Exactly solvable pieces for the spin-1/2 Heisenberg model on a modulated checkerboard lattice, J = (−3/4, −1, 1/4)

Spins 1/2 sit on an infinite checkerboard lattice with a periodic pattern of couplings. Its 2D cell has four sites (A1 to A4), and A3(1,0) is A3 shifted by (1,0) cells. Each cell's twelve bonds form three symmetry classes:
class 1, J₁ = −3/4: A1–A3(1,0), A1–A4, A2–A3, A2–A4(−1,0) (making squares)
class 2, J₂ = −1: A1–A3, A1–A4(0,1), A2–A3(0,−1), A2–A4 (making squares)
class 3, J₃ = 1/4: A1–A2, A1–A2(1,1), A3–A4, A3–A4(−1,1) (making chains)
H = Σ J Sᵢ·Sⱼ counts each bond once, with ħ = 1. Bound the ground-state energy per site, e.

Let cₖ be the mean of ⟨S·S⟩ over class k. The classes have 1, 1 and 1 bonds per site, so e = −(3/4)c₁ − c₂ + (1/4)c₃. An operator inequality on a small piece, averaged over its symmetry copies, constrains c₁, c₂ and c₃ in any state. Minimizing e under such constraints gives a lower bound. A piece's sites are numbered as listed, and a sum of spins shares its letter with its quantum number.

Single bonds allow −3/4 ≤ c₁, c₂, c₃ ≤ 1/4, so e ≥ −5/8, with the optimum c = (1/4, 1/4, −3/4).

Stars.
(a) On the two-arm star {A1, A2, A2(1,1)}, K = S₂+S₃ and T = S₁+K give S₁·K = (1/2)T(T+1) − (1/2)K(K+1) − 3/8, with minimum −1 at (K, T) = (1, 1/2) (next 0 at (0, 1/2), then 1/2 at (1, 3/2)). Its two bonds of class 3 give 2c₃ ≥ −1, which the last optimum's −3/2 violates.
By c₁ ≤ 1/4, c₂ ≤ 1/4 and (a), e = (3/4)(−c₁) + (−c₂) + (1/8)(2c₃) ≥ −3/16 − 1/4 − 1/8 = −9/16, now at c = (1/4, 1/4, −1/2).

Simplices gain nothing, as c = (1/4, 1/4, −1/2) still satisfies the one inequality kept for these pieces: c₁ + c₂ + c₃ ≥ −3/4, from equal weights on the triangle {A1, A2, A3}.

Complete multipartite pieces gain nothing, as c = (1/4, 1/4, −1/2) still satisfies all 5 inequalities kept for these pieces, which aren't listed here.

Pieces with weighted inner bonds.
(b) On the triangle {A1, A3, A4}, K = S₂+S₃ and T = S₁+K give −2S₁·K + S₂·S₃ = −T(T+1) + (3/2)K(K+1), with minimum −3/4 at (K, T) = (0, 1/2) and (1, 3/2) (next 9/4 at (1, 1/2)). Its bonds 1–3 (class 1), 1–2 (class 2) and 2–3 (class 3), counted with their weights, give −2c₁ − 2c₂ + c₃ ≥ −3/4, which the last optimum's −3/2 violates.
By c₁ ≤ 1/4, c₂ ≤ 1/4 and (b), e = (1/4)(−c₁) + (1/2)(−c₂) + (1/4)(−2c₁ − 2c₂ + c₃) ≥ −1/16 − 1/8 − 3/16 = −3/8, now at c = (1/4, 1/4, 1/4).

Trial states give upper bounds.
Put all spins up. Then 0 of 4, 0 of 4 and 0 of 4 bonds are antiparallel, so c = (1/4, 1/4, 1/4) and e ≤ −3/8 = −0.375.

Each row keeps the pieces above it, except in the last column. Gaps run from the exact fractions above to the −3/8 of the collinear state, relative to its magnitude.
pieces added | inequalities kept for these pieces (the strongest for each left side) | e ≥ | gap | e ≥ from these and single bonds
single bonds | 6 | −0.6250 | 67% | −0.6250
stars | 16 | −0.5625 | 50% | −0.5625
simplices | 1 | −0.5625 | 50% | −0.6250
complete multipartite pieces | 5 | −0.5625 | 50% | −0.6250
pieces with weighted inner bonds | 56 | −0.3750 | 0% | −0.3750
Of the inequalities kept in all rows together, 75 aren't printed above, as no bound in the table needs them.

The bounds meet, so e = −3/8 and the collinear state is an exact ground state. With e ≤ −3/8, single bonds and the lettered inequalities force c₁ = 1/4; c₂ = 1/4; c₃ = 1/4.

Varying J₁ alone needs no new inequality. The bound is then a broken line:
J₁ | optimal c | e ≥
−2 to −1/2 | (1/4, 1/4, 1/4) | −3/16 + (1/4)J₁
−1/2 to 0 | (−1/8, 1/4, −1/2) | −3/8 − (1/8)J₁
From J₁ = −2 to −1/2 the bound equals the energy of the collinear state, which is therefore a ground state there.